Raising a lower bound a few operators at a time: 6 electrons in 5 orbitals of dichlorocarbene with its C–Cl3 bond stretched to 1.90 Å

Dichlorocarbene (CCl₂, SMILES Cl[C]Cl, with its heavy atoms numbered from the left), with its C–Cl3 bond stretched from 1.67 to 1.90 Å. It lies in the xy plane. We keep 6 electrons in 5 localized RHF/def2-SVP orbitals, and freeze the other 34. Filled in the mean field: 1 = p(Cl3), 2 = pz(Cl3), 3 = σ(C–Cl3). Empty: 4 = σ*(C–Cl3), 5 = pz(C).

Let a_p and b_p remove an up and a down electron from orbital p, and E_pq = a_p†a_q + b_p†b_q. Then H = Σ h_pq E_pq + ½ Σ (pq|rs) (E_pq E_rs − δ_qr E_ps) is defined by these rounded integrals, with h_pq = h_qp and (pq|rs) = (qp|rs) = (rs|pq). Any others are set to zero. That can drop small repulsion integrals. With that and the rounding, this H is only a model of the active space. Energies are in millihartree.
h11 = −2730, h22 = −2713, h33 = −2966, h44 = −2125, h55 = −1751, h13 = −3, h14 = −10, h25 = 157, h34 = 330
(11|11) = 532, (11|22) = 462, (11|33) = 427, (11|44) = 368, (11|55) = 256, (22|22) = 506, (22|33) = 430, (22|44) = 373, (22|55) = 275, (33|33) = 585, (33|44) = 506, (33|55) = 400, (44|44) = 517, (44|55) = 455, (55|55) = 550
(12|12) = 28, (13|13) = 28, (14|14) = 16, (15|15) = 2, (23|23) = 32, (24|24) = 16, (25|25) = 29, (34|34) = 134, (35|35) = 15, (45|45) = 26
(11|13) = −2, (11|14) = 4, (11|25) = −50, (11|34) = −96, (22|14) = 3, (22|25) = −56, (22|34) = −86, (33|13) = 2, (33|34) = −3, (44|25) = 18, (44|34) = 60, (55|14) = −2, (55|25) = 59, (55|34) = 118
(12|15) = −7, (13|14) = −19, (14|34) = −2, (23|24) = −17, (23|35) = 6, (23|45) = 14, (24|35) = 6, (25|34) = 48, (35|45) = 18

E₀ is the lowest energy of this finite-basis H for N↑ = 3 up and N↓ = 3 down electrons. Write u_p = a_p†a_p and d_p = b_p†b_p for the occupations. ⟨H⟩ is linear in the moments, the expectation values of normal-ordered products, which make up the reduced density matrices (RDMs). As H is real, we can take the state to be real, so that a product and its adjoint have the same moment. We also average every state over exchanging up and down, so that ⟨d1⟩ = ⟨u1⟩ and so on. Minimizing ⟨H⟩ over all values of the moments that meet a chosen set of necessary conditions is a semidefinite program, and gives a lower bound (the variational 2-RDM method, or bootstrap).

The N-representability conditions that we impose are:
- Sum rules: ⟨(N↑ − 3)X⟩ = ⟨(N↓ − 3)X⟩ = 0, where X is 1, a_p†a_q or b_p†b_q.
- Box bounds: a product of occupations has a moment between 0 and 1, and any other moment is within ±0.5.
- ⟨A†A⟩ ≥ 0 for each single operator A that is a product of one or two creators or annihilators.
- The square O†O has ⟨O†O⟩ ≥ 0 for every real combination O of the operators in a chosen basis, so that their moment matrix ⟨A†B⟩ is positive semidefinite. It has a block for each way of changing N↑ and N↓, up to exchanging them: a†a (with b†b and 1), a†b, aa, ba, a†a†, a†b†, a and a†. Complete blocks give the P (pair), Q (hole pair) and G (particle–hole) conditions.

This H is small enough to diagonalize, so we do that first. To make a trial state, we take the main kets of the exact lowest state, and optimize and round their amplitudes. This trial state, which we don't normalize, gives an upper bound. In its kets, pq creates the singlet pair a_p†b_q† + a_q†b_p†, and pp creates a_p†b_p†.
ψ = 200|11 22 33⟩ − 21|11 22 44⟩ + 10|11 25 33⟩ − 8|11 25 34⟩ − 7|11 33 55⟩ − 3|11 33 44⟩ − 3|22 33 44⟩ − 2|11 22 55⟩ + 2|11 23 45⟩ + 2|11 25 44⟩ + 2|11 34 55⟩
Its energy is U ≈ −10118.622, and its correlation energy, counted from its first ket, is 24. The orbitals hold 2.00, 1.98, 1.97, 0.03 and 0.02 electrons. By the gap we mean U minus the lower bound, and by a gain or loss a rise or fall of the lower bound. We also solve with complete blocks beforehand, and use that bound and E₀ to judge our progress and decide when to stop.

We start from 60 operators, and add 4 by a quick search that, after each solve, takes the candidate with the highest estimated gain per operator. That gives this basis:
Complete blocks: a, a†
Block a†a: 1, u1, a1†a4, u2, a2†a5, u3, a3†a4, a4†a3, u4, a5†a2, u5, d1, d2, b2†b5, d3, b3†b4, b4†b3, d4, b5†b2, d5
Block a†b: a1†b1, a2†b2, a2†b4, a2†b5, a3†b3, a3†b4, a4†b3, a4†b4, a5†b2, a5†b3, a5†b5
Block aa: a5a2, a4a3
Block ba: b1a1, b2a2, b5a2, b3a3, b4a3, b3a4, b4a4, b2a5, b5a5
Block a†a†: a2†a5†, a3†a4†
Block a†b†: a1†b1†, a1†b3†, a2†b2†, a2†b5†, a3†b3†, a3†b4†, a4†b3†, a4†b4†, a5†b2†, a5†b5†
The bound is then −10121.69.

At each step we look for single operators or small groups that would rule out the current minimizer, and shortlist them, mainly by cheap estimates that use ψ. We try each candidate by solving again, and keep the one that raises the bound most per operator. Those that we show or work through are picked afterwards: the winner, and a sample that favours large gains and violations. Choices are made before rounding, and ties or very near ties are broken arbitrarily. Gains, losses and computed bounds follow from the rounded gaps, so a very small gain or loss shows as zero. Moments, matrix entries, weights and other diagnostics are each rounded from unrounded values, so they can disagree in the last digits, or show as zero when small. Numbers are computed in floating point unless they are called proved. Proved bounds are rounded outwards, and the windows between them come from the printed numbers, as do percentages. By the minimizer we mean the optimal moments, taken near their analytic centre if they aren't unique.

The dual solution is a certificate: it writes ⟨H⟩ as the bound plus nonnegative terms, such as weighted squares. A term's slack is its value in ψ, so the slacks add up to the gap and show where the bound, or ψ, falls short. In a tight certificate, an operator's square can therefore have a large weight only if the operator nearly annihilates ψ. A certificate's split into squares isn't unique, so squares that we quote in different places can come from different splits. If a square averages to −v at the minimizer, forcing it up to zero should raise the bound by about kv²/2, where k is its stiffness. A new operator often gains more than that, since it allows other squares too. One extra solve gives the stiffness of every square: 1/k = gᵀ(∇²Φ)⁻¹g, where g is the gradient of that average with respect to the independent moments, and Φ = −μ Σ log det is the interior-point solver's barrier, summed over the blocks and scalar inequalities, at the central path's point with μ = gap/200.

Step 1. The gap is 3.07. We try 31 candidates, and show 11.
Slack in each block or other part of the certificate, leaving out any that rounds to zero: single operators 0.18, a†a 0.86, a†b 1.23, ba 0.21, a†a† 0.05, a†b† 0.52, a† 0.02.
Terms with most slack, taking at most one from each block: the square of a3†b4 + 0.33 a2†b2 − 0.3 a2†b5 − 0.24 a5†b5 + … with weight 146 has 0.6; the square of b3†b4 + a3†a4 + 0.62 d5 − 0.67 + … with weight 281 has 0.5.
(a) The minimizer has ⟨a2†b3†b4a5⟩ = −0.065 (−0.048 in ψ; coefficient 192 in ⟨H⟩, counting every term with this moment) and ⟨a2†b2†b4a4⟩ = −0.043 (−0.015 in ψ; coefficient 32 in ⟨H⟩). For A = a2†b4, B = a5†b3 and C = a4†b2,
⟨A†A⟩ = ⟨u4⟩ − ⟨u2d4⟩ = 0.0043
⟨A†B⟩ = −⟨a2†b3†b4a5⟩ = 0.065, ⟨B†B⟩ = ⟨u3⟩ − ⟨u3d5⟩ = 0.97
⟨A†C⟩ = −⟨a2†b2†b4a4⟩ = 0.043, ⟨B†C⟩ = −⟨a2†b5†b4a3⟩ = 0.01, ⟨C†C⟩ = ⟨u2⟩ − ⟨u2d4⟩ = 0.97
So O = A − 0.07B − 0.04C has ⟨O†O⟩ = −0.0019, against 0.0013 in ψ.
Adding a4†b2 would give the enlarged matrix the lowest eigenvalue −0.0018, whose eigenvector's square has stiffness 160000, which suggests a gain of 0.26. It gains 0.33.
(b) The minimizer has ⟨u5a1†a3⟩ = 0.0021 (0.0000 in ψ; coefficient 0 in ⟨H⟩). For A = a1†a3, B = u5, C = u2 and D = u3,
⟨A†A⟩ = ⟨u3⟩ − ⟨u1u3⟩ = 0.00040
⟨A†B⟩ = ⟨u5a1†a3⟩ = 0.0021, ⟨B†B⟩ = ⟨u5⟩ = 0.0120
⟨A†C⟩ = ⟨u2a1†a3⟩ = 0.0021, ⟨B†C⟩ = ⟨u2u5⟩ = 0.0002, ⟨C†C⟩ = ⟨u2⟩ = 0.988
⟨A†D⟩ = 0, ⟨B†D⟩ = ⟨u3u5⟩ = 0.0119, ⟨C†D⟩ = ⟨u2u3⟩ = 0.9702, ⟨D†D⟩ = ⟨u3⟩ = 0.982
So O = A − 0.3B − 0.2C + 0.2D has ⟨O†O⟩ = −0.00084, against 0.0010 in ψ.
Adding a1†a3 would give eigenvalue −0.0016 and stiffness 0.30, so we expect less than 0.01. It gains 0.02.
Gains from other candidates: a2†a4, a5†a3 and b2†b4 → 0.64; a2†a4, b2†b4 and b5†b3 → 0.64; a3†a1 → 0.01; b1†b4 → 0.06; b4†b1 → 0.06; a2†b3 → 0.12; a1†a4† → 0.01; a3†b1† → 0.09; a4†b1† → 0.05.
We keep a4†b2, which moves an electron from pz(Cl3) to σ*(C–Cl3) and flips its spin.

Step 2. The gap is 2.735. We try 30 candidates, and show 8.
The minimizer has ⟨a2†b4†b2a4⟩ = 0.006 (−0.001 in ψ; coefficient 32 in ⟨H⟩), ⟨a2†b5†b3a4⟩ = −0.006 (−0.001 in ψ; coefficient 24 in ⟨H⟩), ⟨u2u4⟩ = 0.018 (0.013 in ψ), ⟨u4⟩ = 0.018, ⟨u5⟩ = 0.012, ⟨u3u5⟩ = 0.012 and ⟨a2†a5†a4a3⟩ = 0. For O = b2†b4 − 0.7 a2†a4 + 0.7 a3†a5,
⟨O†O⟩ = 1.49[⟨u4⟩ − ⟨u2u4⟩] + 0.49[⟨u5⟩ − ⟨u3u5⟩] − 1.4⟨a2†b4†b2a4⟩ + 1.4⟨a2†b5†b3a4⟩ + 0.98⟨a2†a5†a4a3⟩ = 0.0000 + 0.0000 − 0.0084 − 0.0084 + 0.0000 = −0.0168, against 0.0035 in ψ.
Adding a2†a4, a3†a5 and b2†b4 would give eigenvalue −0.0084 and stiffness 23000, so we expect 0.81. They gain 0.573, though none of them helps alone.
Other candidates:
add | lowest eigenvector of the enlarged matrix | eigenvalue −v | eigenvector's square in ψ | k | kv²/2 | gain
a2†a4, b2†b4 | 0.7 a2†a4 − 0.7 b2†b4 | −0.0060 | 0.0028 | 34000 | 0.61 | 0.368
a2†a4, b2†b4, b5†b3 | 0.7 b2†b4 − 0.7 a2†a4 − 0.05 b5†b3 | −0.0088 | 0.0019 | 24000 | 0.93 | 0.601
a2†b3 | 0.9 a2†b4 + 0.4 a2†b3 − 0.04 a5†b3 − 0.03 a4†b2 | −0.00066 | 0.00044 | 230000 | 0.050 | 0.084
a3†b5 | 0.7 a2†b4 − 0.7 a3†b5 + … | −0.0019 | 0.00025 | 28000 | 0.051 | 0.060
a5†b4 | a2†b4 − 0.2 a5†b4 − 0.06 a5†b3 − 0.03 a4†b2 | −0.00031 | 0.00056 | 260000 | 0.012 | 0.034
a1†a4† | 0.7 a3†a4† + 0.7 a1†a4† | −0.0013 | 0.00010 | 6400 | 0.005 | 0.012
a3†b1† | 0.7 a1†b3† + 0.7 a3†b1† + … | −0.0013 | 0.00024 | 66000 | 0.056 | 0.076
We keep a2†a4, b2†b4 and b5†b3. To see why b2†b4 and b5†b3 go together, note that b2†b4|11 25 34⟩ = −b5†b3|11 22 33⟩. These kets have amplitudes −8 and 200 in ψ, so they cancel in b2†b4 − 0.04 b5†b3. Its square averages to 0.00056 in ψ, against 0.0021 for b2†b4 alone. The new certificate has b5†b3 in the square of b2†b4 − 0.51 a2†a4 − 0.05 b5†b3, with weight 97, and its cross terms with b5†b3 supply 4.9 of the coefficient 24 of ⟨a2†b3†b5a4⟩ in ⟨H⟩.

Step 3. The gap is 2.134. We try 29 candidates, and show 8.
Terms with most slack: the square of b3†b4 + a3†a4 + 0.55 d5 − 0.56 + … with weight 299 has 0.39; the square of a3†b4 − 0.46 a4†b4 − 0.39 a2†b5 + 0.22 a2†b2 + … with weight 263 has 0.24; the square of a3†b3† + 0.2 a2†b5† + 0.2 a5†b2† − 0.15 a2†b2† + … with weight 93 has 0.17.
(a) The minimizer has ⟨a2†b5†b3a4⟩ = −0.005 (−0.001 in ψ; coefficient 24 in ⟨H⟩) and ⟨u3u5⟩ = 0.0094 (0.0062 in ψ). For A = a3†a5 and B = b2†b4,
⟨A†A⟩ = ⟨u5⟩ − ⟨u3u5⟩ = 0.001
⟨A†B⟩ = ⟨a2†b5†b3a4⟩ = −0.0050, ⟨B†B⟩ = ⟨u4⟩ − ⟨u2u4⟩ = 0.001
So O = A + B has ⟨O†O⟩ = −0.0080, against 0.0021 in ψ.
Adding a3†a5 would give eigenvalue −0.0039 and stiffness 15000, so we expect 0.11. It gains 0.120.
(b) The minimizer has ⟨a2†b3†b5a4⟩ = −0.030 (−0.010 in ψ; coefficient 24 in ⟨H⟩) and ⟨u2u4⟩ = 0.0158 (0.0135 in ψ). For A = a2†a4, B = b2†b4, C = a5†a3 and D = b5†b3,
⟨A†A⟩ = ⟨u4⟩ − ⟨u2u4⟩ = 0.0012
⟨A†B⟩ = ⟨a2†b4†b2a4⟩ = −0.0009, ⟨B†B⟩ = ⟨u4⟩ − ⟨u2u4⟩ = 0.0012
⟨A†C⟩ = ⟨a2†a3†a5a4⟩ = 0.033, ⟨B†C⟩ = ⟨a2†b3†b5a4⟩ = −0.030, ⟨C†C⟩ = ⟨u3⟩ − ⟨u3u5⟩ = 0.97
⟨A†D⟩ = ⟨a2†b3†b5a4⟩ = −0.030, ⟨B†D⟩ = ⟨a2†a3†a5a4⟩ = 0.033, ⟨C†D⟩ = ⟨a3†b5†b3a5⟩ = 0.00, ⟨D†D⟩ = ⟨u3⟩ − ⟨u3u5⟩ = 0.97
So O = A − B − 0.06C + 0.06D has ⟨O†O⟩ = −0.0039, against 0.0012 in ψ.
Adding a5†a3 would give eigenvalue −0.0020 and stiffness 250000, so we expect 0.50. It gains 0.211.
(c) For A = a1†b3† and B = a3†b1†,
⟨A†A⟩ = 1 − ⟨u1⟩ − ⟨u3⟩ + ⟨u1d3⟩ = 0.00009
⟨A†B⟩ = ⟨a1†b3†b1a3⟩ = −0.00037, ⟨B†B⟩ = 1 − ⟨u1⟩ − ⟨u3⟩ + ⟨u1d3⟩ = 0.00009
So O = A + B has ⟨O†O⟩ = −0.00056, against 0 in ψ.
Adding a3†b1† would give eigenvalue −0.00046 and stiffness 40000, so we expect 0.004. It gains 0.009.
Gains from other candidates: a1†a3 → 0.019; a2†a3 → 0.202; a2†a3, a5†a4 and b5†b4 → 0.532; a3†b2 → 0.020; a1†a4† → 0.018.
We keep a5†a3, which moves an electron from σ(C–Cl3) to pz(C). Note that a2†a4|11 25 34⟩ = −a5†a3|11 22 33⟩. These kets have amplitudes −8 and 200 in ψ, so they cancel in a2†a4 − 0.04 a5†a3. Its square averages to 0.00056 in ψ, against 0.0021 for a2†a4 alone. The new certificate has a5†a3 in the square of a2†a4 − 0.97 b2†b4 − 0.06 a5†a3 + 0.06 b5†b3, with weight 64, and its cross terms with a5†a3 supply 7.4 of the coefficient 24 of ⟨a2†b3†b5a4⟩ in ⟨H⟩.

Step 4. The gap is 1.923. We try 31 candidates, and show 6.
Slack by part: single operators 0.06, a†a 0.77, a†b 0.52, ba 0.15, a†a† 0.06, a†b† 0.33, a† 0.03.
The minimizer has ⟨a2†b5†b3a4⟩ = −0.005 (−0.001 in ψ; coefficient 24 in ⟨H⟩). For A = a3†a5 and B = b2†b4,
⟨A†A⟩ = ⟨u5⟩ − ⟨u3u5⟩ = 0.0019
⟨A†B⟩ = ⟨a2†b5†b3a4⟩ = −0.0049, ⟨B†B⟩ = ⟨u4⟩ − ⟨u2u4⟩ = 0.0018
So O = A + B has ⟨O†O⟩ = −0.0061, against 0.0021 in ψ.
Adding a3†a5 would give eigenvalue −0.0036 and stiffness 17000, so we expect 0.11. It gains 0.124.
Other candidates:
add | eigenvector | −v | in ψ | k | kv²/2 | gain
a5†a4 | a2†a4 − 0.2 a5†a4 + 0.1 b2†b4 − 0.03 a5†a3 + … | −0.00041 | 0.00063 | 26000 | 0.002 | 0.031
b3†b5 | 0.7 a2†a4 + 0.7 b3†b5 + 0.2 b2†b4 + … | −0.0036 | 0.0012 | 17000 | 0.11 | 0.124
a2†b3 | 0.9 a2†b4 + 0.5 a2†b3 − 0.03 a5†b3 + … | −0.00094 | 0.00043 | 200000 | 0.088 | 0.158
a3†b5, a4†b5 | 0.7 a3†b5 − 0.5 a2†b4 − 0.4 a4†b5 + … | −0.0025 | 0.00027 | 29000 | 0.091 | 0.238
a2†b3†, a2†b4†, a4†b2† | 0.7 a2†b3† − 0.6 a2†b4† − 0.4 a4†b2† | −0.0016 | 0.0010 | 93000 | 0.12 | 0.175
We keep a2†b3, which moves an electron from σ(C–Cl3) to pz(Cl3) and flips its spin. Since a2†b3 puts an electron into the nearly full pz(Cl3), it nearly annihilates ψ, and its square averages to only 0.0055 there. The new certificate has a2†b3 in the square of a2†b4 + 0.36 a2†b3 − 0.05 a5†b3 − 0.03 a4†b2, with weight 243, and its cross terms with a2†b3 supply −174 of the coefficient −344 of ⟨d2a3†a4⟩ in ⟨H⟩.

Step 5. The gap is 1.765. We try 31 candidates, and show 11.
(a) The minimizer has ⟨a2†b5†b3a4⟩ = −0.005 (−0.001 in ψ; coefficient 24 in ⟨H⟩) and ⟨u3u5⟩ = 0.0085 (0.0062 in ψ). For A = a3†a5 and B = b2†b4,
⟨A†A⟩ = ⟨u5⟩ − ⟨u3u5⟩ = 0.0017
⟨A†B⟩ = ⟨a2†b5†b3a4⟩ = −0.0047, ⟨B†B⟩ = ⟨u4⟩ − ⟨u2u4⟩ = 0.0016
So O = A + B has ⟨O†O⟩ = −0.0061, against 0.0021 in ψ.
Adding a3†a5 would give eigenvalue −0.0035 and stiffness 35000, so we expect 0.21. It gains 0.147.
(b) The minimizer has ⟨a2†b5†b3a4⟩ = −0.005 (−0.001 in ψ; coefficient 24 in ⟨H⟩). For A = a2†b3, B = a4†b5 and C = a5†b3,
⟨A†A⟩ = ⟨u3⟩ − ⟨u2d3⟩ = 0.0047
⟨A†B⟩ = −⟨a2†b5†b3a4⟩ = 0.0047, ⟨B†B⟩ = ⟨u5⟩ − ⟨u4d5⟩ = 0.0051
⟨A†C⟩ = −⟨d3a2†a5⟩ = −0.049, ⟨B†C⟩ = −⟨a3†b4†b5a5⟩ = −0.001, ⟨C†C⟩ = ⟨u3⟩ − ⟨u3d5⟩ = 0.98
So O = A − 0.7B + 0.05C has ⟨O†O⟩ = −0.0018, against 0.0046 in ψ.
Adding a4†b5 would give eigenvalue −0.0023 and stiffness 39000, so we expect 0.10. It gains 0.081.
(c) The minimizer has ⟨a2†b5†b3a4⟩ = −0.005 (−0.001 in ψ; coefficient 24 in ⟨H⟩) and ⟨u3u5⟩ = 0.0085 (0.0062 in ψ). For A = a2†a4 and B = b3†b5,
⟨A†A⟩ = ⟨u4⟩ − ⟨u2u4⟩ = 0.0016
⟨A†B⟩ = ⟨a2†b5†b3a4⟩ = −0.0047, ⟨B†B⟩ = ⟨u5⟩ − ⟨u3u5⟩ = 0.0017
So O = A + B has ⟨O†O⟩ = −0.0061, against 0.0021 in ψ.
Adding b3†b5 would give eigenvalue −0.0035 and stiffness 35000, so we expect 0.21. It gains 0.147.
Gains from other candidates: a1†a3 → 0.025; a2†a3 → 0.100; a1†b3 → 0.020; b1a3 → 0.004; a1†a4† → 0.020; a2†b1† and a2†b3† → 0.000; a2†b3†, a2†b4† and a4†b2† → 0.065; a2†b4†, a3†b2† and a4†b2† → 0.065.
We keep a3†a5, which moves an electron from pz(C) to σ(C–Cl3). Since a3†a5 takes an electron from the nearly empty pz(C), it nearly annihilates ψ, and its square averages to only 0.0019 there. The new certificate has a3†a5 in the square of b2†b4 + 0.71 a3†a5 + 0.15 a2†a4 + …, with weight 33.

Step 6. The gap is 1.618. We try 31 candidates, and show 11.
(a) The minimizer has ⟨a2†b3†b2a4⟩ = 0.0026 (0.0004 in ψ; coefficient −68 in ⟨H⟩) and ⟨a2†a4†a5a3⟩ = −0.0093 (−0.0069 in ψ; coefficient −136 in ⟨H⟩). For A = b2†b3, B = a2†a4, C = b5†b4 and D = a5†a4,
⟨A†A⟩ = ⟨u3⟩ − ⟨u2u3⟩ = 0.0073
⟨A†B⟩ = ⟨a2†b3†b2a4⟩ = 0.0026, ⟨B†B⟩ = ⟨u4⟩ − ⟨u2u4⟩ = 0.0022
⟨A†C⟩ = ⟨a2†a4†a5a3⟩ = −0.0093, ⟨B†C⟩ = ⟨a2†b4†b5a4⟩ = 0.0000, ⟨C†C⟩ = ⟨u4⟩ − ⟨u4u5⟩ = 0.014
⟨A†D⟩ = ⟨a2†b4†b5a3⟩ = −0.0040, ⟨B†D⟩ = −⟨u4a2†a5⟩ = 0.0027, ⟨C†D⟩ = ⟨a4†b5†b4a5⟩ = −0.0008, ⟨D†D⟩ = ⟨u4⟩ − ⟨u4u5⟩ = 0.014
So O = A − 0.9B + 0.6C + 0.4D has ⟨O†O⟩ = −0.0050, against 0.0045 in ψ.
Adding a5†a4, b2†b3 and b5†b4 would give eigenvalue −0.0029 and stiffness 54000, so we expect 0.23. They gain 0.445, and separately they gain 0.022, 0.097 and 0.032.
(b) For A = a1†b3† and B = a3†b1†,
⟨A†A⟩ = 1 − ⟨u1⟩ − ⟨u3⟩ + ⟨u1d3⟩ = 0.00010
⟨A†B⟩ = ⟨a1†b3†b1a3⟩ = −0.00028, ⟨B†B⟩ = 1 − ⟨u1⟩ − ⟨u3⟩ + ⟨u1d3⟩ = 0.00010
So O = A + B has ⟨O†O⟩ = −0.00036, against 0 in ψ.
Adding a3†b1† would give eigenvalue −0.00038 and stiffness 50000, so we expect 0.004. It gains 0.007.
(c) The minimizer has ⟨a1†a3⟩ = 0.0031 (0.0000 in ψ; coefficient −12 in ⟨H⟩). For A = a3†a4† and B = a1†a4†,
⟨A†A⟩ = 1 − ⟨u3⟩ − ⟨u4⟩ + ⟨u3u4⟩ = 0
⟨A†B⟩ = −⟨a1†a3⟩ + ⟨u4a1†a3⟩ = −0.0018, ⟨B†B⟩ = 1 − ⟨u1⟩ − ⟨u4⟩ + ⟨u1u4⟩ = 0.0004
So O = A + 0.9B has ⟨O†O⟩ = −0.0029, against 0.00019 in ψ.
Adding a1†a4† would give eigenvalue −0.0016 and stiffness 11000, so we expect 0.014. It gains 0.019.
Gains from other candidates: a1†a3 → 0.022; a2†a3, a5†a4 and b5†b4 → 0.425; a4†a1 → 0.026; b1†b3 → 0.039; b2†b3 → 0.097; b3†b5 → 0.005; a3†b5 → 0.120; a4†b5 → 0.003.
We keep a5†a4, b2†b3 and b5†b4. The new certificate has a5†a4 in the square of a2†a4 − 0.7 b2†b3 − 0.35 b5†b4 − 0.25 a5†a4 + …, with weight 161, and its cross terms with a5†a4 supply 29 of the coefficient 52 of ⟨a4†b5†b4a5⟩ in ⟨H⟩.

Step 7. The gap is 1.173. We try 29 candidates, and show 10.
Slack by part: a†a 0.68, a†b 0.22, ba 0.05, a†a† 0.06, a†b† 0.14, a† 0.02.
add | eigenvector | −v | in ψ | k | kv²/2 | gain
a1†a5 | 0.7 a1†a5 + 0.6 a3†a5 + 0.2 b2†b4 + 0.1 a2†a4 + … | −0.0014 | 0.00074 | 0.087 | <0.001 | 0.000
a2†a3 | 0.6 b2†b3 + 0.6 a2†a3 + 0.4 b5†b4 + 0.4 a5†a4 + … | −0.0018 | 0.00036 | 47000 | 0.076 | 0.089
a4†a2, b4†b2 | 0.7 a3†a5 + 0.6 a2†a4 − 0.3 b2†b4 + 0.09 b5†b4 + … | −0.0016 | 0.00062 | 150000 | 0.19 | 0.264
b3†b5 | 0.6 a2†a4 + 0.6 b2†b4 + 0.4 a3†a5 + 0.4 b3†b5 + … | −0.00019 | 0.00047 | 120000 | 0.002 | 0.006
b4†b2 | 0.9 a2†a4 + 0.5 a3†a5 − 0.1 a5†a4 + 0.03 b4†b2 + … | −0.0010 | 0.0010 | 240000 | 0.12 | 0.165
a1†b3 | 0.7 a1†b3 + 0.6 a3†b3 + 0.4 a4†b4 − 0.2 a1†b1 + … | −0.00081 | 0.00030 | 8.2 | <0.001 | 0.021
a3†b5 | 0.7 a3†b5 + 0.7 a2†b4 + 0.1 a2†b3 − 0.06 a4†b2 + … | −0.0013 | 0.00061 | 61000 | 0.052 | 0.139
b1a3 | b4a4 + 0.1 b4a3 + 0.1 b3a3 − 0.011 b1a3 + … | −0.00012 | 0.00035 | 750000 | 0.005 | 0.010
a1†b2†, a2†b1† | 0.7 a1†b2† + 0.7 a2†b1† | −0.00048 | 0 | 79000 | 0.009 | 0.014
a3†b1† | 0.7 a1†b3† + 0.7 a3†b1† + … | −0.00045 | 0.00024 | 62000 | 0.006 | 0.011
We keep b4†b2, which moves an electron from pz(Cl3) to σ*(C–Cl3).

Step 8. The gap is 1.008. We try 30 candidates, and show 11.
Terms with most slack: the square of b3†b4 + a3†a4 + 0.57 d5 − 0.9 + … with weight 309 has 0.32; the square of a4†b4 + 0.93 a3†b3 − 0.83 a2†b2 − 0.48 a5†b5 + … with weight 63 has 0.08.
(a) The minimizer has ⟨a1†b3†b4a4⟩ = 0.011 (0.000 in ψ; coefficient −8 in ⟨H⟩) and ⟨a1†b3†b1a3⟩ = −0.0004 (0.0000 in ψ; coefficient 56 in ⟨H⟩). For A = a1†b3†, B = a3†b1† and C = a4†b4†,
⟨A†A⟩ = 1 − ⟨u1⟩ − ⟨u3⟩ + ⟨u1d3⟩ = 0.0001
⟨A†B⟩ = ⟨a1†b3†b1a3⟩ = −0.00035, ⟨B†B⟩ = 1 − ⟨u1⟩ − ⟨u3⟩ + ⟨u1d3⟩ = 0.0001
⟨A†C⟩ = ⟨a1†b3†b4a4⟩ = 0.011, ⟨B†C⟩ = ⟨a1†b3†b4a4⟩ = 0.011, ⟨C†C⟩ = 1 − 2⟨u4⟩ + ⟨u4d4⟩ = 0.98
So O = A + B − 0.02C has ⟨O†O⟩ = −0.0010, against 0.00039 in ψ.
Adding a3†b1† would give eigenvalue −0.00048 and stiffness 71000, so we expect 0.008. It gains 0.013.
(b) The minimizer has ⟨u3u5⟩ = 0.0070 (0.0062 in ψ) and ⟨a3†b3†b5a5⟩ = −0.022 (−0.010 in ψ; coefficient 30 in ⟨H⟩). For A = a3†a5, B = a4†a2, C = b4†b2 and D = b5†b3,
⟨A†A⟩ = ⟨u5⟩ − ⟨u3u5⟩ = 0.00201
⟨A†B⟩ = ⟨a2†a3†a5a4⟩ = 0.0375, ⟨B†B⟩ = ⟨u2⟩ − ⟨u2u4⟩ = 0.977
⟨A†C⟩ = ⟨a2†b3†b5a4⟩ = −0.0166, ⟨B†C⟩ = ⟨a2†b4†b2a4⟩ = −0.001, ⟨C†C⟩ = ⟨u2⟩ − ⟨u2u4⟩ = 0.98
⟨A†D⟩ = ⟨a3†b3†b5a5⟩ = −0.0218, ⟨B†D⟩ = ⟨a2†b5†b3a4⟩ = −0.002, ⟨C†D⟩ = −⟨a2†a5†a4a3⟩ = 0.00, ⟨D†D⟩ = ⟨u3⟩ − ⟨u3u5⟩ = 0.98
So O = A − 0.04B + 0.02C + 0.02D has ⟨O†O⟩ = −0.00017, against 0.00044 in ψ.
Adding a4†a2 would give eigenvalue −0.00060 and stiffness 480000, so we expect 0.086. It gains 0.099.
Gains from other candidates: a1†a3 → 0.014; a1†a5 → 0.000; a2†a3 → 0.087; b1†b4 → 0.001; b3†b5 → 0.010; a3†b2 → 0.037; a3†b2 and a3†b5 → 0.061; b3a1 → 0.008; b1a3 → 0.008.
We keep a4†a2, which moves an electron from pz(Cl3) to σ*(C–Cl3). Note that a3†a5|11 25 34⟩ = −a4†a2|11 22 33⟩. These kets have amplitudes −8 and 200 in ψ, so they cancel in a3†a5 − 0.04 a4†a2. Its square averages to 0.00044 in ψ, against 0.0019 for a3†a5 alone. The new certificate has a4†a2 in the square of a2†a4 + 0.9 a3†a5 + 0.15 b2†b3 − 0.03 a4†a2 + …, with weight 144.

Step 9. The gap is 0.909. We try 30 candidates.
As a check, we then solve for each operator not yet in block a†a, with these gains: a1†a2 → 0.000; a1†a3 → 0.026; a1†a5 → 0.000; a2†a1 → 0.000; a2†a3 → 0.077; a3†a1 → 0.012; a3†a2 → 0.054; a4†a1 → 0.037; a4†a5 → 0.037; a5†a1 → 0.000; b1†b2 → 0.000; b1†b3 → 0.027; b1†b4 → 0.000; b1†b5 → 0.000; b2†b1 → 0.000; b3†b1 → 0.012; b3†b2 → 0.026; b3†b5 → 0.024; b4†b1 → 0.063; b4†b5 → 0.001; b5†b1 → 0.000.
And for each not yet in block a†b: a1†b2 → 0.000; a1†b3 → 0.024; a1†b4 → 0.003; a1†b5 → 0.000; a2†b1 → 0.000; a3†b1 → 0.029; a3†b2 → 0.039; a3†b5 → 0.005; a4†b1 → 0.000; a4†b5 → 0.000; a5†b1 → 0.000; a5†b4 → 0.000.
The best of these is also the best of our candidates. We keep a2†a3, which moves an electron from σ(C–Cl3) to pz(Cl3).

Step 10. The gap is 0.832. We try 30 candidates, and show 8.
add | eigenvector | −v | in ψ | k | kv²/2 | gain
a1†a5 | 0.7 a3†a5 + 0.7 a1†a5 + 0.1 a2†a4 + 0.07 b2†b3 + … | −0.0013 | 0.00017 | 0.065 | <0.001 | 0.000
b1†b4 | 0.7 a1†a4 − 0.7 b1†b4 + 0.03 u4 − 0.03 d4 + … | −0.000090 | 0.00039 | 59000 | <0.001 | 0.001
b3†b2 | 0.7 a2†a3 + 0.6 a2†a4 + 0.2 a5†a4 − 0.2 b3†b2 + … | −0.00029 | 0.00028 | 740000 | 0.031 | 0.052
b4†b1 | 0.8 a1†a4 − 0.5 a3†a4 − 0.1 u5 + 0.023 b4†b1 + … | −0.00051 | 0.00041 | 430000 | 0.056 | 0.064
a1†b3 | 0.7 a1†b3 + 0.5 a3†b3 + 0.4 a4†b4 − 0.3 a1†b1 + … | −0.00065 | 0.00035 | 1.1 | <0.001 | 0.023
a3†b2 | 0.9 a2†b4 + 0.3 a2†b3 + 0.1 a3†b2 − 0.03 a5†b3 + … | −0.00027 | 0.00019 | 940000 | 0.034 | 0.044
a3†b5, a4†b5 | 0.9 a3†b5 + 0.4 a2†b4 − 0.3 a4†b5 + 0.1 a2†b3 + … | −0.00070 | 0.00014 | 120000 | 0.029 | 0.042
b3a1 | b4a4 + 0.1 b3a4 + 0.1 b3a3 − 0.013 b3a1 + … | −0.00017 | 0.00029 | 590000 | 0.009 | 0.013
We keep b4†b1, which moves an electron from p(Cl3) to σ*(C–Cl3). Note that a1†a4|22 33 44⟩ = b4†b1|11 22 33⟩. These kets have amplitudes −3 and 200 in ψ, so they cancel in a1†a4 + 0.015 b4†b1. Its square averages to 0.0000023 in ψ, against 0.00022 for a1†a4 alone.

Step 11. The gap is 0.768. We try 29 candidates, and show 10.
Slack by part: single operators 0.01, a†a 0.52, a†b 0.10, ba 0.02, a†a† 0.03, a†b† 0.07, a† 0.02.
add | eigenvector | −v | in ψ | k | kv²/2 | gain
a1†a3 | 0.7 a1†a3 − 0.4 u5 + 0.3 u3 − 0.3 b3†b4 + … | −0.0022 | 0.00042 | 0.090 | <0.001 | 0.023
a3†a2 | 0.6 b2†b3 + 0.4 b2†b4 − 0.4 a2†a4 − 0.2 a3†a2 + … | −0.00031 | 0.00021 | 760000 | 0.037 | 0.053
a4†a5 | 0.8 a3†a5 + 0.5 a2†a4 − 0.2 a4†a5 + 0.2 b2†b4 + … | −0.00020 | 0.00015 | 1400000 | 0.028 | 0.046
b1†b3 | 0.7 b1†b3 − 0.4 d5 + 0.3 d3 − 0.3 a3†a4 + … | −0.0022 | 0.00042 | 0.090 | <0.001 | 0.028
b3†b2 | 0.7 a2†a3 + 0.6 a2†a4 + 0.3 a5†a4 − 0.1 b3†b2 + … | −0.00026 | 0.00028 | 790000 | 0.027 | 0.048
b3†b5 | 0.6 a3†a5 + 0.6 b3†b5 + 0.3 a2†a4 + 0.3 b2†b4 + … | −0.00050 | 0.00024 | 51000 | 0.006 | 0.016
a3†b1 | a1†b1 − 0.2 a3†b3 + 0.2 a3†b1 + 0.08 a5†b5 + … | −0.00037 | 0.00044 | 36 | <0.001 | 0.018
a3†b2 | 0.9 a2†b4 + 0.3 a2†b3 + 0.1 a3†b2 − 0.03 a5†b3 + … | −0.00023 | 0.00016 | 1100000 | 0.029 | 0.040
a3a2, a4a2, a5a3 | 0.9 a5a3 + 0.5 a4a2 + 0.04 a3a2 | −0.00012 | 0.00023 | 410000 | 0.003 | 0.006
a1†b2†, a1†b5† | 0.8 a1†b2† − 0.6 a1†b5† | −0.00010 | 0.000085 | 790000 | 0.004 | 0.012
We keep a3†a2, which moves an electron from pz(Cl3) to σ(C–Cl3).

With 15 operators added, the bound is −10119.337 and the gap is 0.715. We stop here, because little is left to gain in this way.

To judge what completing one block would gain, we can add up kv²/2 over the negative eigenvectors that it would have at the last minimizer:
block | lowest eigenvalue | Σ kv²/2 | gain
a†a | −0.0026 | <0.001 | 0.224
a†b | −0.0016 | <0.001 | 0.125
aa | −0.00063 | <0.001 | 0.000
ba | −0.0012 | <0.001 | 0.069
a†a† | −0.0018 | <0.001 | 0.050
a†b† | −0.0019 | <0.001 | 0.132
Completing every block, which gives all of P, Q and G, would leave a gap of 0.409. Adding the T1 and T2 conditions as well, ⟨O†O + OO†⟩ ≥ 0 for every cubic O, would leave 0.120.

To see which of the first 10 choices still matter, we take each out of the final basis in turn:
operators | gain when added | loss if removed now
a4†b2 | 0.33 | 0.094
a2†a4, b2†b4, b5†b3 | 0.601 | 0.827
a5†a3 | 0.211 | 0.054
a2†b3 | 0.158 | 0.116
a3†a5 | 0.147 | 0.358
a5†a4, b2†b3, b5†b4 | 0.445 | 0.614
b4†b2 | 0.165 | 0.117
a4†a2 | 0.099 | 0.096
a2†a3 | 0.077 | 0.078
b4†b1 | 0.064 | 0.063

Call an orbital full if it holds over 1.5 electrons in ψ, empty if under 0.5, and otherwise half-full. This is what the bound loses when a whole class of operators is taken out of the basis, leaving aside the constant and any linear operators:
takes electrons from | puts them into | operators | loss
full | full | 13 | 439
empty | full | 11 | 537
full | empty | 13 | 195.0
empty | empty | 8 | 102.1
empty, full | – | 6 | 0.193
full, full | – | 3 | 0.427
empty, empty | – | 2 | 24.86
– | empty, full | 6 | 6.26
– | full, full | 4 | 67.1
– | empty, empty | 2 | 1.365

The sum-of-squares certificate for the conditions that we chose, rounded to rational numbers and verified in exact arithmetic, proves E₀ ≥ −10119.338. These are some of its main squares:
weight | operator | slack
709 | a3†a4 + 0.4 d5 + 0.35 d4 − 0.46 + … | 0.30
215 | a3†b3† + 0.23 a2†b2† − 0.14 a3†b4† − 0.14 a4†b3† + … | 0.03
185 | a2†a4 + 0.76 a3†a5 − 0.35 b2†b3 − 0.21 a5†a4 + … | 0.04
141 | b2†b3 + 0.56 a3†a5 + 0.52 b5†b4 + 0.41 b2†b4 + … | 0.08
116 | b2†b5 + 0.49 u4 + 0.41 b3†b4 − 0.88 + … | 0.04
28 | b3†b4 + 0.76 u4 + 0.7 u3 + 0.67 u5 + … | 0.01

With the trial state, we have proved −10119.338 ≤ E₀ ≤ −10118.622, a window of 0.716, or 3.0% of ψ's correlation energy. Our earlier diagonalization gave E₀ ≈ −10118.736, so the lower bound is off by 0.602 and the upper by 0.114.